Onsager's lower bound for Md⁶⁺

The mendelevium ion Md⁶⁺ has 95 electrons and a fixed nucleus, with H = Σᵢ(−½∇ᵢ² − 101/rᵢ) + W (continuum, nonrelativistic, atomic units), where W sums 1/rᵢⱼ over 4465 pairs. Bound its lowest energy E by replacing W with a one-electron potential.

Bounds are rounded outwards (lower ones down, upper ones up). Gaps and percentages come from the printed numbers.

The Hartree–Fock determinant [Xe] 4f¹⁴ 5d¹⁰ 5f¹¹ 6s² 6p⁴ ⁶K° gives E ≤ −32021. Its repulsion, 11693, is a spherical Hartree energy of 12194 less X = 501 for exchange and self-interaction. Dropping W leaves hydrogenic shells with 2, 8, 18, 32 and 35 electrons, so E ≥ −101²(2/2 + 8/8 + 18/18 + 32/32 + 35/50) ≥ −47945.

Smear each electron into a unit cloud ∝ exp(−|x − xᵢ|²/s²). By Newton's theorem two clouds repel by at most 1/rᵢⱼ, and the 95 clouds minus any screening charge σ have positive Coulomb energy, a square that we drop. If σ is a sum of Gaussians with charges q and radii a,

W ≥ Σᵢu(rᵢ) − D,  u(r) = Σq erf(r/√(a² + s²))/r − 1/(√(2π)s),  D = ΣΣqq′/√(π(a² + a′²)).

The electrons are now independent, so E is at least the sum of the 95 lowest levels of −½∇² − 101/r + u, less D. One Gaussian, with q = 72.5, a = 0.2 and s = 0.053, makes u = 72.5 erf(r/√0.042809)/r − 1/(0.053√(2π)) and D = 72.5²/(0.2√(2π)) ≤ 10484.71. Sturm counts bound the levels from below, per electron: 1s² −4713.55, 2s² −899.49, 2p⁶ −896.07, 3s² −234.09, 3p⁶ −227.87, 3d¹⁰ −214.66, 4s² −73.16, 4p⁶ −68.03, 4d¹⁰ −57.00, 5s² −39.91, 4f¹⁴ −38.57, 5p⁶ −37.82, 5d¹⁰ −33.67, 5f¹⁴ −27.35, 6s² −27.08, 6p −26.05, so E ≥ −23355.53 − 10484.71 ≥ −33841.

Mean radii run from 0.015 to 1.5, so let each electron take, at each r, the allowed s that makes u largest. Each row refits the parameters (the first four rows start from the later ones), and its gap is measured from −32021.

Gaussians in σ | total charge | allowed widths | E ≥ | gap | gap/X | seconds
1 | 72.5 | 0.053 | −33841 | 1820 | 3.63 | 0.6
5 | 93.76 | 0.041 | −33107 | 1086 | 2.17 | 0.6
5 | 94.2 | 0.024, 0.089 | −32717 | 696 | 1.39 | 0.9
5 | 93.5 | 0.019, 0.051, 0.16 | −32616 | 595 | 1.19 | 1
1 | 71.6 | all | −33517 | 1496 | 2.99 | 0.5
2 | 86 | all | −32659 | 638 | 1.27 | 0.6
3 | 92.5 | all | −32531 | 510 | 1.02 | 2
4 | 93.9 | all | −32512 | 491 | 0.980 | 2
5 | 94.3 | all | −32510 | 489 | 0.976 | 3

Of the first row's gap, more Gaussians alone remove 40%, free widths alone 18%, and both 73%.

With the single width 0.041, (q, a) = (0.76, 0.041), (5.1, 0.051), (15.9, 0.096), (37.2, 0.25), (34.8, 0.77) gives D ≤ 11498.97 and, per electron, the lower bounds 1s² −4623.13, 2s² −839.83, 2p⁶ −828.31, 3s² −223.30, 3p⁶ −213.42, 3d¹⁰ −191.02, 4s² −66.79, 4p⁶ −61.59, 4d¹⁰ −50.75, 4f¹⁴ −34.71, 5s² −24.19, 5p⁶ −21.99, 5d¹⁰ −17.78, 6s² −13.64, 6p⁶ −13.02, 5f⁹ −12.68, so E ≥ −21607.30 − 11498.97 ≥ −33107.

The last row's (q, a) = (1.6, 0.014), (5.5, 0.039), (14.9, 0.097), (34.4, 0.24), (37.9, 0.7) gives D ≤ 12173.31 (the unrounded sum of self-energies near 72.9, 309, 913, 1967, 819 and cross terms near 240, 274, 258, 97.7, 884, 878, 335, 2234, 902, 1988). At a few radii, with one term for each Gaussian and the smeared electron's self-energy last, adding the terms as rounded:

r | best s | u(r) | screened charge 101 − ru
0.01 | 0.010 | 94 + 151 + 172 + 162 + 61 − 40 = 600 | 95.0
0.03 | 0.016 | 51 + 126 + 166 + 161 + 61 − 25 = 540 | 84.8
0.1 | 0.035 | 16.0 + 54.6 + 123.6 + 151.4 + 60.6 − 11.4 = 394.8 | 61.5
0.3 | 0.082 | 5.3 + 18.3 + 49.6 + 103.8 + 57.2 − 4.9 = 229.3 | 32.2
1 | 0.28 | 1.60 + 5.50 + 14.90 + 34.40 + 35.60 − 1.42 = 90.58 | 10.4
3 | 1.2 | 0.53 + 1.83 + 4.96 + 11.46 + 12.60 − 0.33 = 31.05 | 7.9

Its lowest levels, beside those of the bare nucleus:

subshell | electrons | −101²/2n² | level ≥ | running sum
1s | 2 | −5101 | −4516.18 | −9032.36
2s | 2 | −1275 | −805.98 | −10644.32
2p | 6 | −1275 | −784.35 | −15350.42
3s | 2 | −567 | −213.15 | −15776.72
3p | 6 | −567 | −201.93 | −16988.30
3d | 10 | −567 | −180.45 | −18792.80
4s | 2 | −319 | −59.12 | −18911.04
4p | 6 | −319 | −53.66 | −19233.00
4d | 10 | −319 | −43.27 | −19665.70
4f | 14 | −319 | −28.62 | −20066.38
5s | 2 | −204 | −15.47 | −20097.32
5p | 6 | −204 | −13.18 | −20176.40
5d | 10 | −204 | −9.04 | −20266.80
6s | 2 | −142 | −4.61 | −20276.02
5f | 14 | −204 | −3.99 | −20331.88
6p | 1 | −142 | −3.91 | −20335.79

So E ≥ −20335.79 − 12173.31 ≥ −32510, and the gap of 489 is 1.5% of the upper bound's size and 4.2% of the repulsion. Compared with the determinant, the lowest filling has 3 more in 5f, with 3 fewer in 6p. Deleting each Gaussian in turn, without refitting, costs 74, 419, 1437, 2947 and 992.

Evaluating each step in the determinant splits the gap (uncertified):

source | first row | last row
smearing | 708 | 210
square: clouds about their spherical mean | 408 | 271
square: that mean minus σ | 589 | 3
the rest: orbital relaxation, mesh and rounding | 115 | 5

The hole energy, u minus the potential of σ, stands in for exchange. Per electron:

orbital | ⟨r⟩ | s there | exchange | hole energy | ratio
1s | 0.015 | 0.012 | −35.7 | −54.5 | 1.5
2s | 0.062 | 0.025 | −15.1 | −26.1 | 1.7
2p | 0.053 | 0.023 | −15.0 | −28.9 | 1.9
3s | 0.15 | 0.047 | −7.89 | −14.3 | 1.8
3p | 0.15 | 0.047 | −7.76 | −15.0 | 1.9
3d | 0.13 | 0.042 | −7.63 | −15.9 | 2.1
4s | 0.32 | 0.087 | −4.31 | −7.87 | 1.8
4p | 0.32 | 0.087 | −4.16 | −8.01 | 1.9
4d | 0.31 | 0.085 | −3.90 | −8.08 | 2.1
4f | 0.29 | 0.080 | −3.52 | −8.09 | 2.3
5s | 0.65 | 0.18 | −2.11 | −3.97 | 1.9
5p | 0.67 | 0.19 | −1.96 | −3.87 | 2.0
5d | 0.73 | 0.20 | −1.65 | −3.58 | 2.2
5f | 0.91 | 0.25 | −1.16 | −2.84 | 2.4
6s | 1.4 | 0.45 | −0.673 | −1.60 | 2.4
6p | 1.5 | 0.49 | −0.601 | −1.44 | 2.4

Summed over the determinant's electrons, hole energies overshoot exchange by 38, 105, 139, 136, 53 and 5.2 in shells n = 1, 2, 3, 4, 5 and 6. The gap is 134 times the 6p orbital's binding energy, 3.65, far too coarse for ionization energies.